Barta's bound for the XY model on a 12-site fragment of the face-centred cubic lattice

For 12 spins 1/2, H = Σ (−SᵢˣSⱼˣ − SᵢʸSⱼʸ) over 21 bonds: 1–2, 1–5, 1–6, 2–5, 2–6, 3–7, 3–8, 4–5, 4–8, 4–9, 5–6, 5–9, 5–10, 6–10, 7–8, 7–11, 7–12, 8–9, 8–11, 8–12, 11–12. Bound the lowest energy E with total Sᶻ = 0, and the step from E to the lowest energy with Sᶻ = 1.

Bounds are rounded outwards (lower ones down, upper ones up) unless marked “about”, and the stars' minima are rounded down. Errors and the step's range come from the printed bounds.

Every exchange element is −1/2, though the graph has odd loops, so E ≥ min Hψ/ψ for any ψ > 0 on the 924 configurations with 6 spins down. If a counts antiparallel bonds, ψ = 1 has Hψ/ψ = −0.5a. As a is at most 15 and averages 21×2×6×6/(12×11) = 126/11, −7.5 ≤ E ≤ −5.727.

Take ψ = tᵃ with t = 1.11. Exchanging an antiparallel bond's spins adds −½t^(the change in a) to the diagonal energy. The worst configuration at each a:
a | configurations | down spins of the worst | Hψ/ψ
15 | 4 | {1,2,4,7,8,10} | −½(1 + 10t⁻¹ + 4t⁻²) ≥ −6.628
14 | 84 | {1,4,6,7,8,10} | −½(t + 4 + 7t⁻¹ + 2t⁻²) ≥ −6.520
13 | 232 | {1,3,4,6,8,11} | −½(4t + 7 + 2t⁻¹) ≥ −6.621
12 | 222 | {1,3,4,5,7,10} | −½(t² + 5t + 5 + t⁻¹) ≥ −6.342
11 | 132 | {1…5,7} | −½(2t² + 6t + 3) ≥ −6.063
10 | 100 | {3,4,5,7,9,10} | −½(2t³ + 2t² + 4t + 1 + t⁻²) ≥ −5.726
9 | 88 | {1,3,4,5,8,9} | −½(2t³ + 4t² + 2t + 1) ≥ −5.442
8 | 38 | {3,4,5,8,9,10} | −½(4t³ + 4t²) ≥ −5.200
7 | 4 | {1…6} | −½(2t³ + 4t² + 1) ≥ −4.332
6 | 4 | {1,2,5,6,7,10} | −½(2t⁵ + t² + 2t⁻¹ + t⁻²) ≥ −3.608
5 | 8 | {1,4,5,6,9,10} | −½(2t⁵ + t³ + t + 1) ≥ −3.424
4 | 4 | {1,2,4,5,6,9} | −½(2t⁵ + t⁴ + t²) ≥ −3.061
3 | 4 | {1,2,4,5,6,10} | −½(2t⁵ + 1) ≥ −2.186
So E ≥ −6.628. Raising t worsens the row a = 13, and lowering it a = 15. Numerically, those values of a hold 41% and 1.0% of the true state's weight.

For comparison, a star of d bonds with Sᶻ = m has its lowest level at −Δ/4 − ½√((d+1)²/4 + (Δ² − 1)m²) if |m| ≤ (d − 1)/2, where Δ = 0 is the zz coupling. Its polarized states, at Δd/4, lie higher. H is half the sum of the stars of 2, 3, 4 and 6 bonds around every site, with the minima −½√(1.5² − 1×0.5²), −4/4, −½√(2.5² − 1×0.5²) and −½√(3.5² − 1×0.5²), so E ≥ ½(−2×0.708 − 6×1 − 2×1.225 − 2×1.733) = −6.666.

The eigenvector certifies −6.14736 ≤ E ≤ −6.14735. Barta's and Rayleigh's bounds, each optimized, with parameters counted after symmetry and errors relative to that upper end:
  tᵃ (1 parameter): −6.622 (7.7%) and −6.054 (1.5%)
  a factor per bond (8 parameters): −6.314 (2.7%) and −6.092 (0.90%)
  + pairs at distance 2 (12 parameters): −6.177 (0.48%) and −6.1462 (0.019%)
  + all pairs (17 parameters): −6.172 (0.40%) and −6.1463 (0.017%)
Rayleigh's best t is about 1.231, and at its unrounded value Barta's bound is about −6.8.

With 5 spins down, such functions give [−6.079, −6.02065]. So by them alone the step lies between −6.079 + 6.1463 = 0.0673 and −6.02065 + 6.172 = 0.15135. That sector's eigenvector certifies [−6.02140, −6.02139], and the two eigenvectors narrow the difference to [0.12595, 0.12597].